Order of two Bloch levels at X in a rectangular lattice with plane group pm

A particle in the infinite continuum has H = −∇² + V, with

V = 0.8 C₁ + 0.6 C₂ + 0.8 C₃
C₁ = cos x
C₂ = cos y
C₃ = cos x sin y

The coordinates are the phases bᵢ·r of the cell's reciprocal basis, so ∇² = ∂x² + 1.5∂y², with energies in units of ħ²b₁²/2m. Reciprocal vectors G = (h, j) have integer entries, and |G|² = h² + 1.5j².

At Bloch vector k = (1/2, 0), sector A is odd under (x, y) → (−x, y). Sector B is even under (−x, y). Bound their lowest levels, E_A and E_B, and Δ = E_B − E_A.

Bounds are rounded outwards (lower ones down, upper ones up). Percentages and bounds on Δ come from the printed numbers.

Term by term V ≥ −(0.8×1 + 0.6×1 + 0.8×1) = −2.2, and subdividing the cell proves V ≥ v = −1.81.

Sector A has symmetrized waves of kinetic energy 0.25, 1.75, 1.75, …, of which nine are needed.

function | kinetic energy t | mean square
f₁ = sin(x/2) | 0.25 | 1/2
f₂ = sin(x/2) sin y | 1.75 | 1/4
f₃ = sin(x/2) cos y | 1.75 | 1/4
f₄ = sin(3x/2) | 2.25 | 1/2
f₅ = sin(3x/2) sin y | 3.75 | 1/4
f₆ = sin(3x/2) cos y | 3.75 | 1/4
f₇ = sin(x/2) sin 2y | 6.25 | 1/4
f₈ = sin(x/2) cos 2y | 6.25 | 1/4
f₉ = sin(3x/2) sin 2y | 8.25 | 1/4

C₁f₁ = −(1/2) f₁ + (1/2) f₄
C₂f₁ = f₃
C₃f₁ = −(1/2) f₂ + (1/2) f₅
Vf₁ = −0.4 f₁ − 0.4 f₂ + 0.6 f₃ + 0.4 f₄ + 0.4 f₅
C₁f₃ = −(1/2) f₃ + (1/2) f₆
C₂f₃ = (1/2) f₁ + (1/2) f₈
C₃f₃ = −(1/4) f₇ + (1/4) f₉
Vf₃ = 0.3 f₁ − 0.4 f₃ + 0.4 f₆ − 0.2 f₇ + 0.3 f₈ + 0.2 f₉

So f₁ has energy θ = 0.25 − 0.4 = −0.15, and squared couplings (after normalization) w₂ = 0.4²/2 = 0.08, w₃ = 0.6²/2 = 0.18, w₄ = 0.4² = 0.16 and w₅ = 0.4²/2 = 0.08. Orthogonal to f₁ and f₃, H ≥ t + v ≥ 1.75 − 1.81 = −0.06. So E = −0.588 is a lower bound if the Schur complement of H − E on f₁ and f₃ is nonnegative. Each other function lowers that by at most the product of its couplings over t + v − E, which leaves 1/2 × [[a, b], [b, c]], with
a = 0.438 − 0.08/0.528 − 0.16/1.028 − 0.08/2.528 ≥ 0.0991
c = 0.969 − 0.08/2.528 − 0.065/5.028 − 0.02/7.028 ≥ 0.9215
b = 0.3
As a > 0 and ac ≥ b², E_A ≥ −0.588. From above, f₁ + u f₃ has energy (−0.15 + 0.6 u + 0.675 u²)/(1 + 0.5 u²), and u = −0.37 gives E_A ≤ −0.261.

Sector B starts at t = 0.25, 1.75, 1.75, …, of which nine are needed.

function | t | mean square
g₁ = cos(x/2) | 0.25 | 1/2
g₂ = cos(x/2) cos y | 1.75 | 1/4
g₃ = cos(x/2) sin y | 1.75 | 1/4
g₄ = cos(3x/2) | 2.25 | 1/2
g₅ = cos(3x/2) cos y | 3.75 | 1/4
g₆ = cos(3x/2) sin y | 3.75 | 1/4
g₇ = cos(x/2) cos 2y | 6.25 | 1/4
g₈ = cos(x/2) sin 2y | 6.25 | 1/4
g₉ = cos(3x/2) sin 2y | 8.25 | 1/4

C₁g₁ = (1/2) g₁ + (1/2) g₄
C₂g₁ = g₂
C₃g₁ = (1/2) g₃ + (1/2) g₆
Vg₁ = 0.4 g₁ + 0.6 g₂ + 0.4 g₃ + 0.4 g₄ + 0.4 g₆
C₁g₂ = (1/2) g₂ + (1/2) g₅
C₂g₂ = (1/2) g₁ + (1/2) g₇
C₃g₂ = (1/4) g₈ + (1/4) g₉
Vg₂ = 0.3 g₁ + 0.4 g₂ + 0.4 g₅ + 0.3 g₇ + 0.2 g₈ + 0.2 g₉

Here θ = 0.25 + 0.4 = 0.65, and w₂ = 0.6²/2 = 0.18, w₃ = 0.4²/2 = 0.08, w₄ = 0.4² = 0.16 and w₆ = 0.4²/2 = 0.08. Keeping g₁ and g₂, with E = −0.22 below 1.75 − 1.81:
a = 0.87 − 0.08/0.16 − 0.16/0.66 − 0.08/2.16 ≥ 0.09
c = 1.185 − 0.08/2.16 − 0.065/4.66 − 0.02/6.66 ≥ 1.131
b = 0.3
As a > 0 and ac ≥ b², E_B ≥ −0.22. From above, g₁ + u g₂ has energy (0.65 + 0.6 u + 1.075 u²)/(1 + 0.5 u²), and u = −0.37 gives E_B ≤ 0.54.

So far 0.041 ≤ Δ ≤ 1.128, which already puts A lower. Now let P project on a sector's n functions of least kinetic energy, listed above or not. Ritz's upper bound ignores the rest. Schur's lower bound keeps the couplings to them, but lowers V to −1.81 among them. Aronszajn's lowers W = V + 1.81 ≥ 0 to WP(PWP)⁻¹PW, and also bounds the second level, which Temple's inequality needs.

sector | n | Ritz (upper) | Schur | Aronszajn | Temple | (upper − best lower)/splitting | time
A | 1 | −0.15 | −0.72 | −0.61 | −5.71 | 56% | 3 ms
A | 3 | −0.30 | −0.56 | −0.51 | −0.63 | 26% | 6 ms
A | 9 | −0.4153 | −0.4176 | −0.4175 | −0.4244 | 0.27% | 8 ms
A | 20 | −0.4171482 | −0.4171517 | −0.4171516 | −0.4171794 | 0.00042% | 5 ms
B | 1 | 0.65 | −0.39 | −0.27 | no bound | 113% | 3 ms
B | 3 | 0.50 | 0.07 | 0.13 | −0.13 | 45% | 3 ms
B | 9 | 0.4018 | 0.3993 | 0.3994 | 0.3915 | 0.29% | 3 ms
B | 20 | 0.3999015 | 0.3998988 | 0.3998988 | 0.3998730 | 0.00033% | 4 ms

Hence 0.8170470 ≤ Δ ≤ 0.8170531, and A is lower. Among all the levels at this k (uncertified), E_A is band 1 and E_B is band 2.

First-order perturbation theory gives Δ = 0.8. Second order gives −0.15 − 0.26/1.5 − 0.16/2 − 0.08/3.5 ≈ −0.4262 for A, which is provably too low, by about 1.1% of |Δ|. For B it gives 0.65 − 0.26/1.5 − 0.16/2 − 0.08/3.5 ≈ 0.3738, which is provably too low, by about 3.2% of |Δ|.

Against E_B ≈ 0.399899 (from a more precise calculation), at n = 9 the Ritz value, 0.401794, is 0.001895 too high and the Schur bound, 0.399310, is 0.000589 too low. The omitted part of the state has mean kinetic energy 8.0 and mean potential −0.1 (uncertified), where the bound assumes −1.81. Giving every omitted function the least of their kinetic energies, 7.75, makes the Schur bound 0.399185, which multiplies its error by 1.2. Using the floor −2.2 instead makes the Schur bound 0.399125, which multiplies its error by 1.3.